Anticommuting sets for a multi-spin Ising model in a transverse field on a graph of six sites and seven bonds

Each site has a spin ½ with Pauli matrices X, Y, Z, and a string is a product of these. Enclose the lowest eigenvalue E₀ of
  (a) H = Z₂Z₃Z₄ + Z₃Z₄Z₅ − 2X₁ − 2X₂ − 2X₃ − 2X₄ − 2X₅ − 2X₆
  (b) H = −3Z₂Z₃Z₄ − 3Z₃Z₄Z₅ − 2X₁ − 4X₂ − X₃ − X₄ − 4X₅ − 2X₆
  (c) H = −3Z₂Z₃Z₄ − 3Z₃Z₄Z₅ − 3X₁ − 3X₂ − X₃ − X₄ − 3X₅ − 3X₆

Bounds are rounded outwards (lower ones down, upper ones up). Percentages come from the rounded numbers as printed.

(a) Giving each term its own lowest eigenvalue, E₀ ≥ −14. These terms anticommute:
  Z₂Z₃Z₄ with X₂, X₃, X₄
  Z₃Z₄Z₅ with X₃, X₄, X₅
A sum Σ aP of mutually anticommuting strings squares to Σ a², so it is at least −√(Σ a²). Splitting the terms into such groups,
  −2X₄ + Z₂Z₃Z₄ ≥ −√(4 + 1) = −√5
  −2X₅ + Z₃Z₄Z₅ ≥ −√(4 + 1) = −√5
  −2X₁ − 2X₂ − 2X₃ − 2X₆ ≥ −8 (term by term)
and E₀ ≥ −8 − 2√5 ≥ −12.4722.

Putting a = ⟨P⟩ gives Σ⟨P⟩² ≤ 1 on any such set. These inequalities can be added with weights, even where the sets overlap. The weighted sets
  1 × {X₁}
  1 × {Z₂Z₃Z₄, X₂}
  1 × {Z₂Z₃Z₄, X₃}
  1 × {Z₃Z₄Z₅, X₄}
  1 × {Z₃Z₄Z₅, X₅}
  1 × {X₆}
add up to 2⟨Z₂Z₃Z₄⟩² + 2⟨Z₃Z₄Z₅⟩² + ⟨X₁⟩² + ⟨X₂⟩² + ⟨X₃⟩² + ⟨X₄⟩² + ⟨X₅⟩² + ⟨X₆⟩² ≤ 6. By Cauchy–Schwarz, with each squared coupling divided by its coefficient in that sum,
  ⟨H⟩² ≤ 6·(1/2 + 1/2 + 4 + 4 + 4 + 4 + 4 + 4) = 150,
so E₀ ≥ −5√6 ≥ −12.2475.

For an upper bound, take these blocks side by side (unnormalized, with Z = 1 on ↑):
  |↑⟩ + |↓⟩ on site 1, with ⟨X₁⟩ = 1
  |↑⟩ + |↓⟩ on site 2, with ⟨X₂⟩ = 1, ⟨Z₂⟩ = 0
  5|↑↑↑⟩ + 6|↑↑↓⟩ + 6|↑↓↑⟩ + 5|↑↓↓⟩ + 6|↓↑↑⟩ + 5|↓↑↓⟩ + 5|↓↓↑⟩ + 6|↓↓↓⟩ on sites 3, 4 and 5, with ⟨X₃⟩ = ⟨X₄⟩ = ⟨X₅⟩ = 60/61, ⟨Z₃Z₄⟩ = 0, ⟨Z₃Z₄Z₅⟩ = −11/61
  |↑⟩ + |↓⟩ on site 6, with ⟨X₆⟩ = 1
A term's mean is the product of its parts' means in the blocks. This gives ⟨H⟩ = −11/61 − 2 − 2 − 2·(60/61) − 2·(60/61) − 2·(60/61) − 2 = −737/61 ≤ −12.0819.

Hence −12.2475 ≤ E₀ ≤ −12.0819, a gap of 1.4% of the trial energy's depth below the spectrum's mean (at 0). Numerically (uncertified) E₀ ≈ −12.1677, so the upper bound has 52% of the slack. In the numerical ground state the sets have Σ⟨P⟩² ≈ 1.00, 1.00, 0.97, 0.97, 1.00, 1.00. Equality in the bound would need, among other things, ⟨Z₂Z₃Z₄⟩ ≈ −0.24 and ⟨Z₃Z₄Z₅⟩ ≈ −0.24, where that state has −0.17 and −0.17.

(b) Term by term, E₀ ≥ −20. Grouping the terms,
  −4X₂ − 3Z₂Z₃Z₄ ≥ −√(16 + 9) = −5
  −4X₅ − 3Z₃Z₄Z₅ ≥ −√(16 + 9) = −5
  −2X₁ − X₃ − X₄ − 2X₆ ≥ −6 (term by term)
and E₀ ≥ −16.

The weighted sets
  3 × {X₁}
  7 × {Z₂Z₃Z₄, X₂}
  2 × {Z₂Z₃Z₄, X₃}
  2 × {Z₃Z₄Z₅, X₄}
  7 × {Z₃Z₄Z₅, X₅}
  3 × {X₆}
add up to 9⟨Z₂Z₃Z₄⟩² + 9⟨Z₃Z₄Z₅⟩² + 3⟨X₁⟩² + 7⟨X₂⟩² + 2⟨X₃⟩² + 2⟨X₄⟩² + 7⟨X₅⟩² + 3⟨X₆⟩² ≤ 24. By Cauchy–Schwarz,
  ⟨H⟩² ≤ 24·(9/9 + 9/9 + 4/3 + 16/7 + 1/2 + 1/2 + 16/7 + 4/3) = 1720/7,
so E₀ ≥ −15.6753.

For an upper bound, start from the state with X₁ = X₂ = X₃ = X₄ = X₅ = X₆ = 1. With c = cos θ and s = sin θ, U = exp(iθG/2) has U†PU = cP + i·sPG if P anticommutes with G. Apply U in turn for
  G = Z₂Y₃Z₄, c₁ = 15/17, s₁ = 8/17
  G = Z₃Z₄Y₅, c₂ = 15/17, s₂ = 8/17
Only products of the fixed strings have nonzero means in the starting state, so ⟨Z₂Z₃Z₄⟩ = s₁ = 8/17, ⟨Z₃Z₄Z₅⟩ = s₂ = 8/17, ⟨X₁⟩ = ⟨X₆⟩ = 1, ⟨X₂⟩ = c₁ = 15/17, ⟨X₃⟩ = ⟨X₄⟩ = c₁c₂ = 225/289, ⟨X₅⟩ = c₂ = 15/17. This gives ⟨H⟩ = −3·(8/17) − 3·(8/17) − 2 − 4·(15/17) − 225/289 − 225/289 − 4·(15/17) − 2 = −4462/289 ≤ −15.4394.

Hence −15.6753 ≤ E₀ ≤ −15.4394, a gap of 1.5% of the trial energy's depth below the spectrum's mean (at 0). Numerically E₀ ≈ −15.4495, so the lower bound has 96% of the slack. In the ground state the sets have Σ⟨P⟩² ≈ 1.00, 1.00, 0.84, 0.84, 1.00, 1.00. Equality in the bound would need, among other things, ⟨Z₂Z₃Z₄⟩ ≈ 0.51, ⟨Z₃Z₄Z₅⟩ ≈ 0.51 and ⟨X₁⟩ ≈ 1.02, where that state has 0.47, 0.47 and 1.00.

(c) Term by term, E₀ ≥ −20. Grouping the terms,
  −3X₂ − 3Z₂Z₃Z₄ ≥ −√(9 + 9) = −3√2
  −3X₅ − 3Z₃Z₄Z₅ ≥ −√(9 + 9) = −3√2
  −3X₁ − X₃ − X₄ − 3X₆ ≥ −8 (term by term)
and E₀ ≥ −8 − 6√2 ≥ −16.4853.

The weighted sets
  5 × {X₁}
  6 × {Z₂Z₃Z₄, X₂}
  2 × {Z₂Z₃Z₄, X₃}
  2 × {Z₃Z₄Z₅, X₄}
  6 × {Z₃Z₄Z₅, X₅}
  5 × {X₆}
add up to 8⟨Z₂Z₃Z₄⟩² + 8⟨Z₃Z₄Z₅⟩² + 5⟨X₁⟩² + 6⟨X₂⟩² + 2⟨X₃⟩² + 2⟨X₄⟩² + 6⟨X₅⟩² + 5⟨X₆⟩² ≤ 26. By Cauchy–Schwarz,
  ⟨H⟩² ≤ 26·(9/8 + 9/8 + 9/5 + 9/6 + 1/2 + 1/2 + 9/6 + 9/5) = 2561/10,
so E₀ ≥ −16.0032.

For an upper bound, start from the state with X₁ = X₂ = X₃ = X₄ = X₅ = X₆ = 1. Apply U in turn for
  G = Z₂Z₃Y₄, c₁ = 15/17, s₁ = 8/17
  G = Z₃Z₄Y₅, c₂ = 15/17, s₂ = 8/17
Then ⟨Z₂Z₃Z₄⟩ = s₁ = 8/17, ⟨Z₃Z₄Z₅⟩ = s₂ = 8/17, ⟨X₁⟩ = ⟨X₆⟩ = 1, ⟨X₂⟩ = c₁ = 15/17, ⟨X₃⟩ = ⟨X₄⟩ = c₁c₂ = 225/289, ⟨X₅⟩ = c₂ = 15/17. This gives ⟨H⟩ = −3·(8/17) − 3·(8/17) − 3 − 3·(15/17) − 225/289 − 225/289 − 3·(15/17) − 3 = −4530/289 ≤ −15.6747.

Hence −16.0032 ≤ E₀ ≤ −15.6747, a gap of 2.1% of the trial energy's depth below the spectrum's mean (at 0). Numerically E₀ ≈ −15.7280, so the lower bound has 84% of the slack. In the ground state the sets have Σ⟨P⟩² ≈ 1.00, 0.99, 0.82, 0.82, 0.99, 1.00. Equality in the bound would need, among other things, ⟨Z₂Z₃Z₄⟩ ≈ 0.61, ⟨Z₃Z₄Z₅⟩ ≈ 0.61 and ⟨X₃⟩ ≈ 0.81, where that state has 0.55, 0.55 and 0.72.